The ground-state spin of Cr₆Cu₄Ni₂ as a 12-site fragment of the face-centred cubic lattice

Sites 1, 5, 8, 12 are Cu²⁺ (s = 1/2); sites 2, 3, 6, 7, 10, 11 are Cr³⁺ (s = 3/2); sites 4, 9 are Ni²⁺ (s = 1). H = Σ J Sᵢ·Sⱼ over 19 bonds (model values, cm⁻¹):
J = 20 on 1–2, 1–3, 2–5, 3–5, 4–5, 8–9, 8–10, 8–11, 10–12, 11–12
J = −10 on 5–8
J = 8 on 2–4, 3–4, 4–7, 6–9, 9–10, 9–11
J = 4 on 2–3, 10–11
Without diagonalizing, which total spin from 0 to 13 has the least energy E(S)? M is the total Sᶻ.

Bounds, including those in the coupled state's steps, are rounded outwards (lower ones down, upper ones up). Differences and the percentage come from the printed bounds.

Lieb–Mattis fails on the loop 1–2–3–1, with its 3 antiferromagnetic bonds. A best collinear state turns 2, 3, 6, 7, 10, 11 down and frustrates 2–3, 4–5, 8–9, 10–11, for an energy −232.5 + 2×38 = −156.5 and |M| = 5.

S(A) sums the spins on the sites A, and a ⊗ b → c gives the sizes of two spins and of their sum. In a coupled state Sᵢ acts as gᵢS(A) (projection theorem), with g = 1 at first. Joining A to B adds the energy K times the product S(A)·S(B), where K = Σ J gᵢgⱼ over the bonds between them:
  Align S(1,5) to 1: g = 1/2.
  Align S(2,3) to 3: g = 1/2, inner bonds 4×2.25 = 9.
  Align S(8,12) to 1: g = 1/2.
  Align S(10,11) to 3: g = 1/2, inner bonds 4×2.25 = 9.
  S(1,5) with S(2,3), 1 ⊗ 3 → 2: product (6 − 2 − 12)/2 = −4, K = 4×20×(1/2)×(1/2) = 20, energy −80; g scales by (2 − 4)/6 = −1/3 and 4/3.
  S(8,12) with S(10,11), 1 ⊗ 3 → 2: product (6 − 2 − 12)/2 = −4, K = 4×20×(1/2)×(1/2) = 20, energy −80; g scales by (2 − 4)/6 = −1/3 and 4/3.
  S(1,2,3,5) with S₇, 2 ⊗ 3/2 → 7/2: product (15.75 − 6 − 3.75)/2 = 3, K = 0, energy 0; g scales by (6 + 3)/15.75 = 4/7 and 3/7.
  S(1,2,3,5,7) with S₄, 7/2 ⊗ 1 → 5/2: product (8.75 − 15.75 − 2)/2 = −4.5, K = 2×8×(8/21) + 20×(−2/21) + 8×(3/7) = 160/21, energy −240/7; g scales by (15.75 − 4.5)/8.75 = 9/7 and −2/7.
  S₆ with S(8,10,11,12), 3/2 ⊗ 2 → 7/2: product (15.75 − 3.75 − 6)/2 = 3, K = 0, energy 0; g scales by (3.75 + 3)/15.75 = 3/7 and 4/7.
  S(6,8,10,11,12) with S₉, 7/2 ⊗ 1 → 5/2: product (8.75 − 15.75 − 2)/2 = −4.5, K = 8×(3/7) + 20×(−2/21) + 2×8×(8/21) = 160/21, energy −240/7; g scales by (15.75 − 4.5)/8.75 = 9/7 and −2/7.
  S(1…5,7) with S(6,8…12), 5/2 ⊗ 5/2 → 5: product (30 − 8.75 − 8.75)/2 = 6.25, K = −10×(−6/49)×(−6/49) = −360/2401, energy < −0.93.
So min E ≤ 2×9 − 2×80 − 2×240/7 − 0.93 < −211.50, with S = 5. A matrix-product state certifies E(5) ≤ −212.06. Any sector with a lower bound above that is out.

Split H − 30M into solvable pieces, whose minima add up to a lower bound. M′ is a piece's own M:
  (9/2) S₁·S₂ − 9M′ is least at 1/2 ⊗ 3/2 → 1: (9/2)×(−5/4) − 9×1 = −117/8; likewise S₁·S₃, S₁₀·S₁₂ and S₁₁·S₁₂
  8 S₄·S₇ − 12M′ is least at 1 ⊗ 3/2 → 1/2: 8×(−5/2) − 12×(1/2) = −26; likewise S₆·S₉
  −10 S₅·S₈ is least at 1/2 ⊗ 1/2 → 1: 10×(−1/4) = −5/2
  (23/2) S₁·S(2,3) is least at 1/2 ⊗ 3 → 5/2: (23/2)×(−2) = −23; likewise S₁₂·S(10,11)
  (10/3) S₂·S(1,5) − 5M′ is least at 3/2 ⊗ 1 → 1/2: (10/3)×(−5/2) − 5×(1/2) = −65/6; likewise S₃·S(1,5), S₁₀·S(8,12) and S₁₁·S(8,12)
  8 S₅·S(2,3,4) is least at 1/2 ⊗ 4 → 7/2: 8×(−5/2) = −20; likewise S₈·S(9,10,11)
  2 S(2,4,5)² − 4M′ is least at spin 0: 2×0 − 4×0 = 0; likewise S(3,4,5)², S(8,9,10)² and S(8,9,11)²
  2 S(2,3,4,5)² − 10M′ is least at spin 3/2: 2×(15/4) − 10×(3/2) = −15/2; likewise S(8,9,10,11)²
  (2/3) S(1,5)·S(2,3) − 2M′ is least at 1 ⊗ 3 → 2: (2/3)×(−4) − 2×2 = −20/3; likewise S(8,12)·S(10,11)
Bonds in several pieces get their full J: 23/2 + 9/2 + 10/3 + 2/3 = 20 on 1–2; 2×4 = 8 on 2–4; 8 + 2×4 + 10/3 + 2/3 = 20 on 2–5; 8 + 3×4 = 20 on 4–5 (and bonds equivalent by symmetry). The pieces' fields total 2×9 + 2×5 + 2 = 30 on 1, 12; 10 + 9 + 5 + 4 + 2 = 30 on 2, 3, 10, 11; 12 + 10 + 2×4 = 30 on 4, 9; 10 + 2×5 + 2×4 + 2 = 30 on 5, 8; 12 on 6, 7. The field missing on single spins costs at most 2×18×(3/2) = 54. Subtract the squares' s(s+1) terms, 93. The sum is −4×117/8 − 2×26 − 5/2 − 2×23 − 4×65/6 − 2×20 − 2×15/2 − 2×20/3 − 54 − 93 = −1253/3, so at M = S, E(S) ≥ −1253/3 + 30S. That reaches −212.06 at S ≈ 6.85, and excludes S ≥ 7.

A moment bound minimizes ⟨H⟩ requiring only ⟨O†O⟩ ≥ 0 for spin polynomials O of a given degree (at degree 3, scalars and vectors on connected sites), and that S² acts as S(S+1) in the moments used. Optimality adds two facts about a sector's lowest state: ⟨[H, Sᵢ·Sⱼ×Sₖ]⟩ = 0, and ⟨[O, [H, O]]⟩ ≥ 0 for O = Σ c Sᵢ·Sⱼ. Certified bounds on E(S) (costs are for S = 5), with a dash where one wasn't run:
S | multiplets | degree 1 (26 moments, <0.1 s) ≥ | degree 2 (562, 0.6 s) ≥ | + optimality (562, 1 s) ≥ | + degree 3 (1388, 3 s) ≥ | trial ≤
0 | 3390 | −316.90 | −210.30 | – | – | –
1 | 9302 | −320.73 | −210.47 | – | – | –
2 | 12,955 | −323.21 | −210.79 | – | – | –
3 | 13,813 | −325.33 | −211.21 | – | – | –
4 | 12,280 | −327.10 | −211.70 | −211.62 | −211.51 | −211.48
5 | 9370 | −326.90 | −212.23 | −212.16 | −212.08 | −212.06
6 | 6193 | −310.94 | −190.89 | −190.63 | −187.85 | −187.52
The spins not listed are already excluded.

Degree 1 removes none; degree 2 removes S = 0 to 4 and 6. E(5) is enclosed to 0.02 cm⁻¹ (0.0094% of 212.06). So the ground state has S = 5, as the collinear state suggests. The lowest level of another spin lies between −211.51 + 212.06 = 0.55 and −211.48 + 212.08 = 0.6 cm⁻¹ higher.

Uncertified mean ⟨Sᶻᵢ⟩ at M = S = 5 in the last relaxation (trial state in brackets): −0.32 (−0.32) on {1,12}, 1.24 (1.24) on {2,3,10,11}, −0.71 (−0.71) on {4,9}, −0.30 (−0.30) on {5,8}, 1.35 (1.35) on {6,7}.